Ground-state bootstrap of three planar rotors with ferromagnetic coupling

The angles φⱼ have period 2π, and nⱼ = −i ∂/∂φⱼ has no cut-off. H = n₁² + n₂² + n₃² + V, with
  V = 2 cos 2φ₁ − 3 cos(φ₁ − φ₃) − 3 cos(φ₁ − φ₂) + 2 cos 2φ₂ + 2 cos 2φ₃.
Bound the ground energy E₀ on both sides.

Bounds are rounded outwards (lower ones down, upper ones up). Gaps and growth factors come from the printed numbers.

The ground state is invariant under (φ₁, φ₂, φ₃) → (−φ₁, −φ₂, −φ₃), (φ₁, φ₂, φ₃) → (φ₁ + π, φ₂ + π, φ₃ + π) and (φ₂, φ₃) → (φ₃, φ₂). For an angle θ, write i[H, θ] = 2κm with [θ, m] = i, and V′ = i[m, V]. The stationarity of m sin tθ is the recursion 2κt⟨m cos tθ m⟩ = ⟨V′ sin tθ⟩ − ½κt³⟨cos tθ⟩. For instance, at t = 1:
  θ = 2φ₁: κ = 4, m = 0.5n₁, V′ = −2 sin 2φ₁ + 1.5 sin(φ₁ − φ₃) + 1.5 sin(φ₁ − φ₂)
    ⟨m cos θ m⟩ = (−4 − 8⟨cos 2φ₁⟩ + 3⟨cos(φ₁ + φ₂)⟩ + 3⟨cos(φ₁ + φ₃)⟩ + 4⟨cos 4φ₁⟩ − 3⟨cos(3φ₁ − φ₃)⟩ − 3⟨cos(3φ₁ − φ₂)⟩)/32
  θ = φ₁ − φ₃: κ = 2, m = 0.5n₁ − 0.5n₃, V′ = −2 sin 2φ₁ + 3 sin(φ₁ − φ₃) + 1.5 sin(φ₁ − φ₂) + 2 sin 2φ₃
    ⟨m cos θ m⟩ = (6 − 8⟨cos(φ₁ + φ₃)⟩ − 4⟨cos(φ₁ − φ₃)⟩ + 3⟨cos(φ₂ − φ₃)⟩ + 4⟨cos(3φ₁ − φ₃)⟩ − 6⟨cos(2φ₁ − 2φ₃)⟩ − 3⟨cos(2φ₁ − φ₂ − φ₃)⟩ + 4⟨cos(φ₁ − 3φ₃)⟩)/16
  θ = 2φ₂: κ = 4, m = 0.5n₂, V′ = −1.5 sin(φ₁ − φ₂) − 2 sin 2φ₂
    ⟨m cos θ m⟩ = (−4 + 3⟨cos(φ₁ + φ₂)⟩ − 8⟨cos 2φ₂⟩ − 3⟨cos(φ₁ − 3φ₂)⟩ + 4⟨cos 4φ₂⟩)/32

For a real periodic F, H is the local energy ε = (H exp F)/exp F plus a positive form in the operators ∂ⱼ − ∂ⱼF. Take
  F = −0.38 cos 2φ₁ + 0.37 cos(φ₁ − φ₃) + 0.37 cos(φ₁ − φ₂) − 0.37 cos 2φ₂ − 0.37 cos 2φ₃
  ∂₁F = 0.76 sin 2φ₁ − 0.37 sin(φ₁ − φ₃) − 0.37 sin(φ₁ − φ₂)
  ∂₂F = 0.37 sin(φ₁ − φ₂) + 0.74 sin 2φ₂
  ∂₃F = 0.37 sin(φ₁ − φ₃) + 0.74 sin 2φ₃
  ε = −1.1102 + 0.48 cos 2φ₁ + 0.555 cos(φ₁ + φ₂) + 0.555 cos(φ₁ + φ₃) − 2.26 cos(φ₁ − φ₃) − 2.26 cos(φ₁ − φ₂) + 0.52 cos 2φ₂ − 0.1369 cos(φ₂ − φ₃) + 0.52 cos 2φ₃ + 0.2888 cos 4φ₁ − 0.2812 cos(3φ₁ − φ₃) − 0.2812 cos(3φ₁ − φ₂) + 0.1369 cos(2φ₁ − 2φ₃) + 0.1369 cos(2φ₁ − φ₂ − φ₃) + 0.1369 cos(2φ₁ − 2φ₂) − 0.2738 cos(φ₁ − 3φ₃) − 0.2738 cos(φ₁ − 3φ₂) + 0.2738 cos 4φ₂ + 0.2738 cos 4φ₃
A sum of squares proves ε ≥ −6.7, so E₀ ≥ −6.7.

At level L, an operator O combines products of up to L of V's exponentials, and of up to L − 1 with one nⱼ. Every state has ⟨O†O⟩ ≥ 0, and the ground state is stationary and has ⟨O†[H, O]⟩ ≥ 0 too. The least and greatest ⟨H⟩ that they allow bound E₀, by exactly checked semidefinite duals. The gap is from the lower bound to the best trial energy, relative to the energy gained from V, −E₀ ≈ 5.44.

L | operators | lower, from ⟨O†O⟩ alone | lower | upper | gap | seconds
1 | 14 | −6.12 | −6.00 | none | 0.10 | 0.1
2 | 86 | −5.474 | −5.459 | 0.63 | 0.0029 | 6

Trial states give E₀ ≤ −5.35 (a product state) and E₀ ≤ −5.443 (all |nⱼ| ≤ 9). With constraints left out at level 2:

restriction | lower | distance from the best trial energy grows by
only multiples of one term's angle | −5.491 | ×3.0
⟨O†[H, O]⟩ ≥ 0 only at level 1, stationarity kept | −5.472 | ×1.8
no product of two exponentials | −5.520 | ×4.8
no new operator uses 2φ₁ | −5.471 | ×1.8
no new operator uses 2φ₂ or 2φ₃ | −5.492 | ×3.1

The constraints bound other means too. The last two columns are uncertified.

mean of | certified at level 2, with ⟨H⟩ ≤ the trial energy | an optimum of ⟨O†O⟩ ≥ 0 at level 1 | product state
cos(φ₁ − φ₂) | [0.7920, 0.8019] | 0.80 | 0.78
cos 2φ₁ | [−0.621, −0.607] | −0.59 | −0.64
cos 2φ₂ | [−0.579, −0.565] | −0.60 | −0.59
n₁² | [1.048, 1.089] | 0.86 | 1.10
n₁n₂ | [−0.162, −0.142] | −0.14 | 0 within 10⁻⁴
n₃² | [0.878, 0.920] | 0.71 | 0.92

Second-order perturbation theory gives −6.000, which is provably too low. The harmonic approximation min V + ½Σω, with min V ≈ −12 and ω ≈ 4, 4.69, 5.83, gives −4.74, which is provably too high.